Building the Kantorovich potential of three electrons on 12 sites of a triangular lattice

A finite lattice model has three electrons, at most two per site. Along two unit vectors at 60°, the sites are A (5,0), B (2,1), C (3,1), D (4,1), E (0,2), F (1,2), G (2,2), H (0,3), J (1,3), K (0,4), L (1,4), M (2,4):

          A
     B C D
  E F G
   H J
    K L M

The Coulomb pair energy 36/r is rounded to w = 36, 21, 18, 14, 12, 10, 10, 9, 8, 8 at squared distances r² = 1, 3, 4, 7, 9, 12, 13, 16, 19, 21. A pair on one site has w = 50. The mean occupations are ρ = A 0.1, B 0.3, C 0.3, D 0.2, E 0.2, F 0.3, G 0.35, H 0.25, J 0.35, K 0.2, L 0.25, M 0.2. A plan is a mixture of configurations (lists of occupied sites) with these means, and V is the least mean repulsion of any plan. No quantum state with these occupations has less.

The pair energies are
   A  B  C  D  E  F  G  H  J  K  L  M
A 50 14 21 36  8 10 14  8 10  8  9 10
B    50 36 18 21 36 36 18 21 14 14 12
C       50 36 14 21 36 14 18 12 14 14
D          50 10 14 21 10 14 10 12 14
E             50 36 18 36 21 18 14 10
F                50 36 36 36 21 18 14
G                   50 21 36 18 21 18
H                      50 36 36 21 14
J                         50 36 36 21
K                            50 36 18
L                               50 36
M                                  50

Given any potential u on the sites, call a configuration's repulsion minus its sum of u its net energy. If c is the lowest of the 352 net energies, averaging gives V ≥ c + Σ u_i ρ_i. Start from u = 0. The lowest configuration is AEM, so V ≥ c = 8 + 10 + 10 = 28.

If every lowest configuration has at most k electrons in a set S, but ρ(S) > k, raising u on S by δ gains δ(ρ(S) − k), until a fuller configuration ties. Each step scans many sets for an S with a large gain. It lists the configurations that are lowest, then one that ties with them soonest and its present net energy.
1. S = BCDFGJ has ρ = 1.8 but gets none from AEM. AFM has 1 there, at 34, so δ = 6. Now u = (0, 6, 6, 6, 0, 6, 6, 0, 6, 0, 0, 0), c = 28, V ≥ 38.8.
2. S = CGHJ has ρ = 1.25 but gets none from AEM, AFM, DEM. AHM has 1 there, at 32, so δ = 4. Now u = (0, 6, 10, 6, 0, 6, 10, 4, 10, 0, 0, 0), c = 28, V ≥ 43.8.
3. S = BEFGHJKLM has ρ = 2.4 but gets 2 from AEM, AFM, AHM, CEM, CHM, DEM, DHM. BHM has 3 there, at 44 − 6 − 4 = 34, so δ = 6. Now u = (0, 12, 10, 6, 6, 12, 16, 10, 16, 6, 6, 6), c = 16, V ≥ 46.2.
4. S = BCFGHJKL has ρ = 2.3 but gets at most 2 from AEM, AFM, AHM, BHM, CEM, CHM, DEM, DHM. CHL has 3 there, at 49 − 10 − 10 − 6 = 23, so δ = 7. Now u = (0, 19, 17, 6, 6, 19, 23, 17, 23, 13, 13, 6), c = 2, V ≥ 48.3.
5. S = DEFGJKLM has ρ = 2.05 but gets 1 from BHM, CHL, CHM. AGK has 2 there, at 40 − 23 − 13 = 4, so δ = 2. Now u = (0, 19, 17, 8, 8, 21, 25, 17, 25, 15, 15, 8), c = 0, V ≥ 50.4.
6. S = EFGJM has ρ = 1.4 but gets at most 1 from AGK, BDK, BHM, CFL, CHL, CHM, DFL. BJM has 2 there, at 54 − 19 − 25 − 8 = 2, so δ = 2. Now u = (0, 19, 17, 8, 10, 23, 27, 17, 27, 15, 15, 10), c = −2, V ≥ 51.2.
7. S = BEFGHJKL has ρ = 2.2 but gets at most 2 from AGK, BHM, BJM, CFL, CHM, DFL. EGL has 3 there, at 53 − 10 − 27 − 15 = 1, so δ = 3. Now u = (0, 22, 17, 8, 13, 26, 30, 20, 30, 18, 18, 10), c = −8, V ≥ 51.8.
8. S = CDGHJ has ρ = 1.45 but gets 1 from AGK, BHM, BJM, CFL, DFL, EGL. AGH has 2 there, at 43 − 30 − 20 = −7, so δ = 1. Now u = (0, 22, 18, 9, 13, 26, 31, 21, 31, 18, 18, 10), c = −9, V ≥ 52.25.
9. S = FHJK has ρ = 1.1 but gets at most 1 from AGH, AGK, BDJ, BHM, BJM, CEJ, CFL, DFL, DGH, DGK, EGL, GHM. CFK has 2 there, at 54 − 18 − 26 − 18 = −8, so δ = 1. Now u = (0, 22, 18, 9, 13, 27, 31, 22, 32, 19, 18, 10), c = −10, V ≥ 52.35.
10. S = BEFGHJKL has ρ = 2.2 but gets 2 from AGH, AGK, BDJ, BHM, BJM, CEJ, CFK, CFL, DFK, DFL, DGH, DGK, GHM. BHL has 3 there, at 53 − 22 − 22 − 18 = −9, so δ = 1. Now u = (0, 23, 18, 9, 14, 28, 32, 23, 33, 20, 19, 10), c = −12, V ≥ 52.55.

No set is short now, yet the lowest configurations still can't be mixed into ρ. Maximizing over all potentials at once, a linear program, gives u = (−1, 27, 17, 8, 18, 38, 37, 28, 39, 20, 19, 9), c = −21 and V ≥ 52.85. Its lowest configurations do yield a plan, which attains that bound:
probability | configuration | repulsion | sum of u
0.2 | CFK | 21 + 12 + 21 = 54 | 75
0.15 | BDJ | 18 + 21 + 14 = 53 | 74
0.15 | EGL | 18 + 14 + 21 = 53 | 74
0.1 | AGH | 14 + 8 + 21 = 43 | 64
0.1 | BJM | 21 + 12 + 21 = 54 | 75
0.1 | GHM | 21 + 18 + 14 = 53 | 74
0.05 | BHL | 18 + 14 + 21 = 53 | 74
0.05 | CEJ | 14 + 18 + 21 = 53 | 74
0.05 | CFL | 21 + 14 + 18 = 53 | 74
0.05 | DFJ | 14 + 14 + 36 = 64 | 85
Hence V = 0.2·54 + 0.15·53 + 0.15·53 + 0.1·43 + 0.1·54 + 0.1·53 + 0.05·53 + 0.05·53 + 0.05·53 + 0.05·64 = 52.85, which is 61.24 below the mean field, ½Σ_ij w_ij ρ_i ρ_j ≈ 114.09. Relative to that 61.24, the gap was 41% initially, 15% after step 2, 4.0% after step 5, 0.98% after step 8 and 0.49% after step 10.

Other starting points would have given:
trial potential | u, rounded | lowest | V ≥ | gap
the Hartree potential Σ_j w_ij ρ_j | 44, 79, 75, 59, 66, 89, 89, 78, 90, 71, 72, 58 | CFL | 45.25 | 12%
the Fermi–Amaldi potential, 2/3 of Σ_j w_ij ρ_j | 29, 53, 50, 39, 44, 59, 60, 52, 60, 47, 48, 38 | CFL | 48.1 | 7.8%
the potential of ρ less the one unit of charge nearest the site (its own first) | 19, 39, 35, 26, 31, 49, 49, 39, 49, 32, 33, 28 | AFL, AGH, CFL, DFL | 50.5 | 3.8%